Which of P, Q, G, T1 and T2 are needed: 10 electrons in 8 orbitals of the molecule C=NN=N with its H5–C–N2–N3 dihedral at 130°

The molecule CH₃N₃ (SMILES C=NN=N, with its heavy atoms numbered from the left), turned about its C–N2 bond so that the dihedral H5–C–N2–N3 is 130° (from 154°). Bond lengths in Å: C–N2 1.26; N3–N4 1.22. We keep 10 electrons in 8 atom-centred combinations of RHF/6-31G orbitals, and freeze the other 20. They are 1 = sp(C→N2), 2 = sp(N2→C), 3 = sp(N4), 4 = sp(N2), 5 = p(N3), 6 = p(N4), 7 = p(C), 8 = p(N2).

H = Σ h_pq E_pq + ½ Σ (pq|rs)(E_pq E_rs − δ_qr E_ps), where E_pq = a_p†a_q + b_p†b_q, and a and b annihilate up and down electrons. Our bounds are for this finite model, defined by these rounded integrals, with h_pq = h_qp, (pq|rs) = (qp|rs) = (rs|pq) and all others zero. Repulsion integrals under 5 were replaced by their mean field. All energies are in millihartree.
h11 = −3508, h22 = −4706, h33 = −3423, h44 = −4221, h55 = −3475, h66 = −3329, h77 = −3043, h88 = −4259, h12 = −703, h13 = 17, h14 = −46, h15 = −25, h16 = 5, h17 = 18, h18 = 23, h23 = −20, h24 = −55, h25 = 39, h26 = −9, h27 = 10, h28 = 14, h34 = 6, h35 = −5, h36 = −7, h37 = −4, h38 = −2, h45 = −87, h46 = −17, h47 = −20, h48 = −34, h56 = −113, h57 = 8, h58 = −89, h67 = 1, h68 = 12, h78 = −109
(11|11) = 797, (11|22) = 584, (11|33) = 152, (11|44) = 420, (11|55) = 243, (11|66) = 164, (11|77) = 606, (11|88) = 438, (22|22) = 1019, (22|33) = 189, (22|44) = 689, (22|55) = 340, (22|66) = 205, (22|77) = 425, (22|88) = 749, (33|33) = 788, (33|44) = 202, (33|55) = 334, (33|66) = 647, (33|77) = 144, (33|88) = 203, (44|44) = 729, (44|55) = 347, (44|66) = 223, (44|77) = 333, (44|88) = 640, (55|55) = 759, (55|66) = 373, (55|77) = 224, (55|88) = 369, (66|66) = 721, (66|77) = 155, (66|88) = 222, (77|77) = 597, (77|88) = 350, (88|88) = 749
(12|12) = 15, (14|14) = 13, (17|17) = 70, (18|18) = 6, (24|24) = 72, (28|28) = 97, (36|36) = 83, (48|48) = 51, (56|56) = 6, (78|78) = 5
(11|12) = 24, (11|14) = −40, (11|18) = −13, (11|25) = 8, (11|28) = −6, (11|47) = 6, (11|48) = −5, (11|58) = −5, (22|12) = 15, (22|14) = −8, (22|23) = −7, (22|25) = 18, (22|28) = −7, (22|34) = −5, (22|45) = −6, (22|46) = 5, (22|48) = −5, (22|56) = −6, (22|58) = −13, (22|78) = −9, (33|14) = 5, (33|24) = −6, (33|28) = −5, (33|34) = 7, (33|46) = 6, (33|56) = −16, (44|14) = 21, (44|24) = 44, (44|28) = −8, (44|46) = 6, (44|48) = 11, (44|56) = −5, (44|58) = −8, (44|78) = −13, (55|14) = 7, (55|15) = −5, (55|17) = −7, (55|24) = −21, (55|28) = −13, (55|56) = −17, (55|58) = −7, (55|78) = −11, (66|14) = 6, (66|17) = −5, (66|24) = −6, (66|28) = −7, (66|36) = 5, (66|46) = 7, (66|56) = −14, (77|14) = −26, (77|18) = −9, (77|47) = 5, (77|78) = −6, (88|14) = 9, (88|18) = 8, (88|24) = 9, (88|25) = 5, (88|28) = 16, (88|46) = 5, (88|48) = 16, (88|56) = −6, (88|58) = −8, (88|78) = −15
(12|78) = 6, (14|24) = 8, (17|18) = 9, (17|28) = 24, (17|47) = −5, (17|48) = 6, (18|28) = 8, (18|48) = 6, (24|28) = −6, (25|28) = −5, (28|48) = 27, (35|36) = −6

We want the energy E of the lowest singlet to within 1. In which order should the standard conditions be added, and which make others redundant? The variational 2-RDM (two-electron reduced density matrix) lower bound, or bootstrap, is a semidefinite program. Its unknowns are the one- and two-body moments (expectation values), and it minimizes ⟨H⟩ under conditions that the true state meets. The moments that it finds, the minimizer, need not be those of any state. They can be taken real, and averaged over spin rotations. They obey the sum rules ⟨N⟩ = 10, ⟨E_pq N⟩ = 10⟨E_pq⟩ and ⟨S²⟩ = 0, with ⟨b_p†a_q S₊⟩ = 0 since S₊ = Σ a_p†b_p annihilates a singlet. The usual conditions are ⟨O†O⟩ ≥ 0 for every O that removes two electrons (the P condition), adds two (Q) or moves one (G), and each splits into a singlet and a triplet block by the spin of O. We start with P alone. We leave aside doublet T2, which is by far the largest block. At each step we try several further conditions, and keep the cheapest that meets the target, or else the cheapest that gains at least half as much as the best.

For orbital 1, say, α1 = a1†a1, β1 = b1†b1, α1′ = 1 − α1, n1 = E11, m1 = 2 − n1, q1 = n1 − 1, S1 is its spin, and z1 and s1 project on zero and single occupation. A configuration lists the number of electrons in each orbital. The upper bound comes from a trial state, here the lowest singlet eigenvector, at −23260.021. Its main configurations, with their weights rounded down, are 11221111 22.8%, 02221111 13.3%, 11221102 7.2%, 20221111 6.0%, 11220211 4.4%, 11222011 4.1%. Numbers are computed in floating point unless they are called proved. Proved bounds are rounded outwards. Unproved energies and gains can be off by 1 in their last digit, as we round them so that they add up. Working uses the printed numbers, an expectation value given without working uses the unrounded moments, and a 0 may be a small number rounded.

Step 1. P alone gives −34157.860, which leaves a gap of 10897.839. We show a few of the moments, rounded, in units of 10⁻³. We mostly pick ones that differ a lot from the trial state's, or that a test below depends on.
moment | meaning | trial state | minimizer
q2 | excess electrons in sp(N2→C) | 161 | 2789
s2 | sp(N2→C) singly occupied | 534 | 3787
z3 | sp(N4) empty | 1 | −3992
q2m3 | excess electrons in sp(N2→C) times holes in sp(N4) | 1 | −23476
S2·S3 | spin correlation of sp(N2→C) and sp(N4) | 0 | −2836
E21 | an electron from sp(C→N2) to sp(N2→C) | 969 | 2100
E24 | an electron from sp(N2) to sp(N2→C) | −1 | 413
Against the trial state, the minimizer changes the terms of H that move no electrons by −9920.92. Among the others, it saves most on moving an electron from sp(C→N2) to sp(N2→C) (−1602.91).

To find the numbered tests, we scan thousands of simple inequalities at the minimizer, and pick a few that it breaks, favouring short ones with a large estimated gain.

(1) This tests the amplitude for moving an electron from sp(C→N2) to sp(N2→C) with the Q operators u = a1†b2† and v = a2†b2†.
⟨u†u⟩ = ⟨α1′β2′⟩ = ⟨¼ − ¼ q1 − ¼ q2 + ¼ q1q2 − ⅓ S1·S2⟩ = 250 − ¼(164) − ¼(2789) + ¼(−3951) − ⅓(0) = −1476, which is already impossible
⟨v†v⟩ = ⟨α2′β2′⟩ = ⟨½ − ½ q2 − ½ s2⟩ = 500 − ½(2789) − ½(3787) = −2788, which is already impossible
⟨u†v⟩ = ⟨−a2†a1 + a2†a1β2⟩ = ⟨−½ E21 + ½ E21n2⟩ = −½(2100) + ½(−1) = −1050.5
For O = u + v, ⟨O†O⟩ = −1476 + (−2788) + 2(−1050.5) = −6365, which is impossible. The trial state gives 20.7.

(2) This tests a diagonal element of G on sp(N2→C) and sp(N4), with u = b3†a2.
⟨u†u⟩ = ⟨α2β3′⟩ = ⟨¼ m3 + ¼ q2m3 + ⅓ S2·S3⟩ = ¼(−2992) + ¼(−23476) + ⅓(−2836) ≈ −7562, which is impossible. The trial state gives 1.

Erdahl's T1 condition is ⟨O†O + OO†⟩ ≥ 0 for any sum O of products of three annihilators. The three-body terms cancel. T2 is like T1, but for products of a creator followed by two annihilators. Doublet or quartet limits O to that spin.
A condition's cost is its number of Lagrange multipliers: one for an equation or inequality, and r(r + 1)/2 for each spin block with r rows, which makes 6304 for P, Q and G. Its least eigenvalue is that of its matrix at the current minimizer, in the moments' units, with a row for each distinct product of operators. Its gain is the rise in the bound when we add it and solve again.
condition | cost | least eigenvalue | gain
singlet Q | 666 | −4000 | 8005.694
triplet Q | 406 | −1500 | 7612.545
singlet G | 2080 | −20000 | 10842.740
triplet G | 2080 | −10000 | 8583.552
doublet T1 | 14196 | −4000 | 9483.714
quartet T1 | 1596 | −1500 | 6530.549
quartet T2 | 25200 | −10000 | 10483.120
We keep triplet Q, and the gap falls to 3285.294.

Step 2.
moment | meaning | trial state | minimizer
z3 | sp(N4) empty | 1 | −999
S2·S6 | spin correlation of sp(N2→C) and p(N4) | 3 | −1884
S3·S4 | spin correlation of sp(N4) and sp(N2) | 0 | −1681
E54 | an electron from sp(N2) to p(N3) | 256 | 396
E21n2 | an electron from sp(C→N2) to sp(N2→C), times electrons in sp(N2→C) | 571 | 3

(3) This tests the amplitude for moving an electron from sp(C→N2) to sp(N2→C) with the T1 operators u = a1b1a2 and v = a1a2b2, writing (u,v) for ⟨u†v + vu†⟩.
(u,u) = ⟨α1β1α2 + α1′β1′α2′⟩ = ⟨½ − ½ s1 + ½ q1q2⟩ = 500 − ½(673) + ½(−985) = −329, which is already impossible
(v,v) = ⟨α1α2β2 + α1′α2′β2′⟩ = ⟨½ − ½ s2 + ½ q1q2⟩ = 500 − ½(1318) + ½(−985) = −651.5, which is already impossible
(u,v) = ⟨b2†b1 − b2†b1α1 − b2†b1α2⟩ = ⟨−½ E21n2 + ½ E21m1⟩ = −½(3) + ½(907) = 452
For O = u − v, (O,O) = −329 + (−651.5) − 2(452) = −1884.5, which is impossible. The trial state gives 5.7.

(4) This tests a diagonal element of Q on sp(N4), with u = a3†b3†.
⟨u†u⟩ = ⟨α3′β3′⟩ = ⟨z3⟩ = −999, which is impossible. The trial state gives 1.1.

condition | cost | least eigenvalue | gain
singlet Q | 666 | −1000 | 3013.150
singlet G | 2080 | −3300 | 3248.760
triplet G | 2080 | −2355 | 2008.846
doublet T1 | 14196 | −993 | 3004.174
quartet T1 | 1596 | −41 | 21.949
quartet T2 | 25200 | −2351 | 2932.926
The last addition has cut the gain of quartet T1 from 6530.549 to 21.949. We keep singlet Q, and the gap falls to 272.144.

Step 3.
moment | meaning | trial state | minimizer
m3 | holes in sp(N4) | 3 | 586
s1 | sp(C→N2) singly occupied | 535 | 696
q1q5 | excess electrons in sp(C→N2) times excess electrons in p(N3) | −6 | 1010
q1q7 | excess electrons in sp(C→N2) times excess electrons in p(C) | −42 | −488
E85 | an electron from p(N3) to p(N2) | 257 | 303

(5) This tests the amplitude for moving a pair from sp(C→N2) to sp(N2→C) with the T1 operators u = a1b1a7 and v = a2b2a7.
(u,u) = ⟨α1β1α7 + α1′β1′α7′⟩ = ⟨½ − ½ s1 + ½ q1q7⟩ = 500 − ½(696) + ½(−488) = −92, which is already impossible
(v,v) = ⟨α2β2α7 + α2′β2′α7′⟩ = ⟨½ − ½ s2 + ½ q2q7⟩ = 500 − ½(694) + ½(246) = 276
(u,v) = ⟨a2†b2†b1a1⟩ = ⟨½ E21²⟩ = ½(265) = 132.5
For O = 2u − v, (O,O) = 4(−92) + 276 − 4(132.5) = −622, which is impossible. The trial state gives 259.

(6) This tests a diagonal element of T2 on sp(C→N2), p(N3) and p(C), with u = b5†a1a7.
(u,u) = ⟨α1β5′α7 + α1′β5α7′⟩ = ⟨¼ − ¼ q1q5 + ¼ q1q7 − ¼ q5q7 + ⅓ S1·S5 + ⅓ S1·S7 + ⅓ S5·S7⟩ = 250 − ¼(1010) + ¼(−488) − ¼(612) + ⅓(23) + ⅓(−7) + ⅓(−223) = −346.5, which is impossible. The trial state gives 258.

condition | cost | least eigenvalue | gain
singlet G | 2080 | −867 | 260.119
triplet G | 2080 | −241 | 81.000
doublet T1 | 14196 | −293 | 236.374
quartet T1 | 1596 | −201 | 112.119
quartet T2 | 25200 | −508 | 228.274
The last addition has raised the gain of quartet T1 from 21.949 to 112.119. We keep singlet G, and the gap falls to 12.025.

Step 4. The unit is now 10⁻⁴.
moment | meaning | trial state | minimizer
S1·S2 | spin correlation of sp(C→N2) and sp(N2→C) | −3966 | −4171
S2·S7 | spin correlation of sp(N2→C) and p(C) | −211 | −357
S5·S7 | spin correlation of p(N3) and p(C) | 261 | 660
S5·S8 | spin correlation of p(N3) and p(N2) | −482 | −979
E85 | an electron from p(N3) to p(N2) | 2570 | 2807
Against the trial state, the minimizer changes the terms of H that move no electrons by −17.12. Among the others, it saves most on moving an electron from p(N3) to p(N2) (−6.17).

(7) This tests the amplitude for moving an electron from sp(C→N2) to p(N3) with the T1 operators u = a1a2a7 and v = a2a5a7.
(u,u) = ⟨α1α2α7 + α1′α2′α7′⟩ = ⟨¼ + ¼ q1q2 + ¼ q1q7 + ¼ q2q7 + ⅓ S1·S2 + ⅓ S1·S7 + ⅓ S2·S7⟩ = 2500 + ¼(−4362) + ¼(−415) + ¼(369) + ⅓(−4171) + ⅓(324) + ⅓(−357) ≈ −3.3, which is already impossible
(v,v) = ⟨α2α5α7 + α2′α5′α7′⟩ = ⟨¼ + ¼ q2q5 + ¼ q2q7 + ¼ q5q7 + ⅓ S2·S5 + ⅓ S2·S7 + ⅓ S5·S7⟩ = 2500 + ¼(47) + ¼(369) + ¼(−9) + ⅓(−57) + ⅓(−357) + ⅓(660) ≈ 2684
(u,v) = ⟨a5†a1 − a5†a1α2 − a5†a1α7⟩ = ⟨⅙ E51 − ⅙ E51q2 − ⅙ E51q7 + ⅙ E21E52 + ⅙ E71E57⟩ = ⅙(47) − ⅙(304) − ⅙(−9) + ⅙(−703) + ⅙(−98) ≈ −175
For O = 15u + v, (O,O) = 225(−3.3) + 2684 + 30(−175) = −3308.5, which is impossible. The trial state gives 1063.

(8) This tests the amplitude for moving an electron from sp(C→N2) to p(N3) with the T2 operators u = b2†a1a2, v = b2†a2a5 and w = b7†a1a7.
(u,u) = ⟨α1α2β2′ + α1′α2′β2⟩ = ⟨½ s2 + ⅔ S1·S2⟩ = ½(5549) + ⅔(−4171) ≈ −6.2, which is already impossible
(v,v) = ⟨α2β2′α5 + α2′β2α5′⟩ = ⟨½ s2 + ⅔ S2·S5⟩ = ½(5549) + ⅔(−57) = 2736.5
(w,w) = ⟨α1α7β7′ + α1′α7′β7⟩ = ⟨½ s7 + ⅔ S1·S7⟩ = ½(6883) + ⅔(324) = 3657.5
(u,v) = ⟨−a5†a1α2 + a5†a1β2⟩ = ⟨⅙ E51 + ⅙ E51q2 + ⅓ E21E52⟩ = ⅙(47) + ⅙(304) + ⅓(−703) ≈ −176
(u,w) = ⟨−a2†b7†b2a7⟩ = ⟨⅔ S2·S7⟩ = ⅔(−357) = −238
(v,w) = 0
For O = 15u + v + w, (O,O) = 225(−6.2) + 2736.5 + 3657.5 + 30(−176) + 30(−238) + 2(0) = −7421, which is impossible. The trial state gives 3283.

condition | cost | least eigenvalue | gain
triplet G | 2080 | −204 | 5.358
doublet T1 | 14196 | −149 | 7.907
quartet T1 | 1596 | −37 | 2.251
quartet T2 | 25200 | −219 | 9.436
We keep triplet G, and the gap falls to 6.667.

Step 5.
moment | meaning | trial state | minimizer
S5·S8 | spin correlation of p(N3) and p(N2) | −482 | −703
S6·S7 | spin correlation of p(N4) and p(C) | −575 | −792
S6·S8 | spin correlation of p(N4) and p(N2) | 250 | 399
E85 | an electron from p(N3) to p(N2) | 2570 | 2716
E24² | a pair from sp(N2) to sp(N2→C) | −93 | −223

condition | cost | least eigenvalue | gain
doublet T1 | 14196 | −45 | 3.458
quartet T1 | 1596 | −15 | 0.590
quartet T2 | 25200 | −51 | 4.094
We keep doublet T1, and the gap falls to 3.209.

We stop here, at our limit of five steps.

The bound falls short of the target.

T2′ extends T2 by letting each of its two squares add its own single annihilators, on any of the same orbitals, to O.
We are left with singlet P, triplet P, triplet Q, singlet Q, singlet G, triplet G and doublet T1, which cost 20500 and leave 3.209. For comparison, P, Q and G leave 6.667, and all nine blocks leave 1.963. Adding all of T2′ to those, at a cost of 164856, would leave 0.160.

For the conditions that we kept, the Lagrange multipliers write H as a constant plus terms with nonnegative expectation values (a sum-of-squares certificate, too long to print). Rounding them and the trial state, checking in exact arithmetic and rounding the result outwards proves −23263.231 ≤ E ≤ −23260.021.
Evaluating the certificate in the trial state shows where the remaining gap is, rounded so as to add up: 0.079 in triplet Q, 0.222 in singlet Q, 1.103 in singlet G, 0.408 in triplet G and 1.397 in doublet T1. The other conditions have under 0.001 each.